Handy–Bessis bounds for the double well x⁸ + x⁶ − 2x⁴

A particle on the whole line has H = ½p² + V, with V = x⁸ + x⁶ − 2x⁴ and ħ = m = 1. V has local minima of −0.397 at x ≈ ±0.832; a local maximum of 0 at x = 0. Bound the lowest level, E₀.

Bounds, including derived ones, are rounded outwards (lower ones down, upper ones up). Widths come from the printed numbers.

The lowest state has no node, so μₜ = ∫xᵗψ dx are the moments of a positive measure. For a test function h, (H − E)h = R with
  R = −0.5h″ + (x⁸ + x⁶ − 2x⁴ − E)h.
At E = E₀, ∫Rψ dx = 0. Taking h = xᵗ for even t gives
  μₜ₊₈ + μₜ₊₆ − 2μₜ₊₄ − Eμₜ − 0.5t(t − 1)μₜ₋₂ = 0
With μ₀ = 1, in terms of E, μ₂, μ₄ and μ₆,
  μ₈ = E + 2μ₄ − μ₆
  μ₁₀ = 1 − E + Eμ₂ − 2μ₄ + 3μ₆
  μ₁₂ = −1 + 3E + 6μ₂ − Eμ₂ + 6μ₄ + Eμ₄ − 5μ₆
  μ₁₄ = 3 − 5E − 6μ₂ + 3Eμ₂ + 5μ₄ − Eμ₄ + 11μ₆ + Eμ₆
  μ₁₆ = −5 + 11E + E² + 18μ₂ − 5Eμ₂ + 7μ₄ + 5Eμ₄ + 7μ₆ − 2Eμ₆

Their Hankel matrix must be positive. For instance,
  μ₄μ₈ − μ₆² = Eμ₄ + 2μ₄² − μ₄μ₆ − μ₆² ≥ 0
  μ₆μ₁₀ − μ₈² = −E² − 4Eμ₄ + μ₆ + Eμ₆ + Eμ₂μ₆ − 4μ₄² + 2μ₄μ₆ + 2μ₆² ≥ 0
Where that fails, some h has R > 0, which the integral above forbids at E₀. At E = −0.1,
  h = x⁴ − 10x² + 25.5
  h″ = 12x² − 20
  R = x¹² − 9x¹⁰ + 13.5x⁸ + 45.5x⁶ − 50.9x⁴ − 7x² + 12.55
R is positive, with minimum 0.13 at x ≈ ±0.850. As h > 0 too, the local energy E + R/h exceeds E, and E₀ > −0.1 (Barta).
At E = 1,
  h = x⁶ − 10x⁴ + 40x² − 43
  h″ = 30x⁴ − 120x² + 80
  R = x¹⁴ − 9x¹² + 28x¹⁰ + 17x⁸ − 124x⁶ + 81x⁴ + 20x² + 3
R is positive, with minimum 3.0 at x = 0. Here h changes sign at x ≈ ±1.28. Kept only where h < 0, so that hR < 0, the test function is a trial state of energy below E, so E₀ < 1.
The table has the best bounds found as more moments are used, each with an exactly checked h. Diagonalization guides the search for E. The interval's width is relative to the first excitation energy, E₁ − E₀ ≈ 1.76.

moments up to | largest parity block | E₀ | width | seconds
x⁸ | 3 | ≥ −0.40 | — | 0.01
x¹⁰ | 3 | ≥ −0.40 | — | 0.01
x¹² | 4 | ≥ −0.06 | — | 0.02
x¹⁴ | 4 | [0.40, 0.83] | 0.24 | 0.02
x¹⁶ | 5 | [0.40, 0.66] | 0.15 | 0.02
x²⁰ | 6 | [0.511, 0.562] | 0.029 | 0.03
x²⁴ | 7 | [0.517, 0.5276] | 0.0060 | 0.03
x²⁸ | 8 | [0.52545, 0.5275] | 0.0012 | 0.04
x³² | 9 | [0.52550, 0.52585] | 2.0×10⁻⁴ | 0.07
x⁴⁰ | 11 | [0.5257570, 0.5257637] | 3.8×10⁻⁶ | 0.08

Any positive factor may multiply both the measure and the test function, which changes the recursion. With moments up to x²⁰, and factors scaled to the diagonalized state's size:

factor | E₀ | width
exp(−0.4x²) | [0.494, 0.544] | 0.028
exp(−x²) | [0.499, 0.535] | 0.020
exp(−2x²) | [0.520, 0.558] | 0.022
exp(−0.3x⁴) | [0.5234, 0.5279] | 0.0026
exp(−0.7x⁴) | [0.5236, 0.533] | 0.0053
exp(−2x⁴) | ≤ 0.69 | —

With the factor exp(−0.3x⁴),
  R = −0.5h″ + 1.2x³h′ + (x⁸ + 0.28x⁶ − 2x⁴ + 1.8x² − E)h
  μₜ₊₈ + 0.28μₜ₊₆ − 2μₜ₊₄ + 0.6(2t + 3)μₜ₊₂ − Eμₜ − 0.5t(t − 1)μₜ₋₂ = 0
At E = 0.5,
  h = x⁸ − 4.3x⁶ + 6.2x⁴ − 10x² + 19.8
  h′ = 8x⁷ − 25.8x⁵ + 24.8x³ − 20x
  h″ = 56x⁶ − 129x⁴ + 74.4x² − 20
  R = x¹⁶ − 4.02x¹⁴ + 2.996x¹² + 11.736x¹⁰ − 34.6x⁸ + 40.614x⁶ − 20.2x⁴ + 3.44x² + 0.1
R is positive, with minimum 0.066 at x ≈ ±0.685. Also h > 0, so E₀ > 0.5.
At E = 0.53,
  h = x¹⁰ − 9x⁸ + 27.3x⁶ − 34.5x⁴ + 53.4x² − 101
  h′ = 10x⁹ − 72x⁷ + 163.8x⁵ − 138x³ + 106.8x
  h″ = 90x⁸ − 504x⁶ + 819x⁴ − 414x² + 106.8
  R = x¹⁸ − 8.72x¹⁶ + 22.78x¹⁴ + 4.944x¹² − 113.99x¹⁰ + 188.422x⁸ − 125.249x⁶ + 35.065x⁴ − 3.102x² + 0.13
R is positive, with minimum 0.045 at x ≈ ±0.251. Here h changes sign at x ≈ ±1.74, so E₀ < 0.53.

moments up to | E₀ with this factor | width | seconds
x⁸ | ≥ −0.01 | — | 0.01
x¹⁰ | [−0.01, 0.73] | 0.42 | 0.02
x¹² | [0.33, 0.73] | 0.23 | 0.02
x¹⁴ | [0.33, 0.65] | 0.18 | 0.02
x¹⁶ | [0.509, 0.65] | 0.080 | 0.02
x²⁰ | [0.5234, 0.5279] | 0.0026 | 0.03
x²⁴ | [0.52569, 0.5269] | 6.9×10⁻⁴ | 0.03
x²⁸ | [0.525713, 0.525773] | 3.4×10⁻⁵ | 0.04
x³² | [0.5257598, 0.525770] | 5.8×10⁻⁶ | 0.05
x⁴⁰ | [0.52576064, 0.52576074] | 5.7×10⁻⁸ | 0.08

E₀ is concave in the coefficient of x⁶ in V, with slope ⟨x⁶⟩. The same method gives E₀ ≥ 0.5087297 at 0.9 and E₀ ≥ 0.5420088 at 1.1. The chords to E₀ ≤ 0.52576074 at 1 put ⟨x⁶⟩ in [0.1624, 0.1704], and diagonalization gives 0.1663.

Let E* be the lowest level for odd states. With test functions x exp(−0.3x⁴) h,
  R = −0.5h″ + (1.2x³ − x⁻¹)h′ + (x⁸ + 0.28x⁶ − 2x⁴ + 3x² − E)h
  μₜ₊₈ + 0.28μₜ₊₆ − 2μₜ₊₄ + 0.6(2t + 5)μₜ₊₂ − Eμₜ − 0.5t(t + 1)μₜ₋₂ = 0
  μ₈ = E − 3μ₂ + 2μ₄ − 0.28μ₆
  μ₁₀ = (1875 − 175E + 525μ₂ + 625Eμ₂ − 3725μ₄ + 1299μ₆)/625
  μ₁₂ = (−13125 + 32475E + 58825μ₂ − 4375Eμ₂ + 88575μ₄ + 15625Eμ₄ − 139718μ₆)/15625
At E = 2.16,
  h = x⁸ − 5x⁶ + 11x⁴ − 22.4x² + 31
  h′ = 8x⁷ − 30x⁵ + 44x³ − 44.8x
  h″ = 56x⁶ − 150x⁴ + 132x² − 44.8
  R = x¹⁶ − 4.72x¹⁴ + 7.6x¹² + 3.28x¹⁰ − 50.432x⁸ + 114.08x⁶ − 101.72x⁴ + 31.384x² + 0.24
R is positive, with minimum 0.23 at x ≈ ±0.910. Also h > 0, so E* > 2.16.
At E = 2.29,
  h = x¹⁰ − 8x⁸ + 23.7x⁶ − 38x⁴ + 65.2x² − 86.67
  h′ = 10x⁹ − 64x⁷ + 142.2x⁵ − 152x³ + 130.4x
  h″ = 90x⁸ − 448x⁶ + 711x⁴ − 456x² + 130.4
  R = x¹⁸ − 7.72x¹⁶ + 19.46x¹⁴ − 0.364x¹² − 95.93x¹⁰ + 212.646x⁸ − 217.3406x⁶ + 114.74x⁴ − 29.318x² + 2.8743
R is positive, with minimum 0.030 at x ≈ ±0.547. Here h changes sign at x ≈ ±1.70, so E* < 2.29.
Moments up to x⁴⁰ put E* in [2.28351276, 2.28351295], and E* − E₀ in [1.75775202, 1.75775231].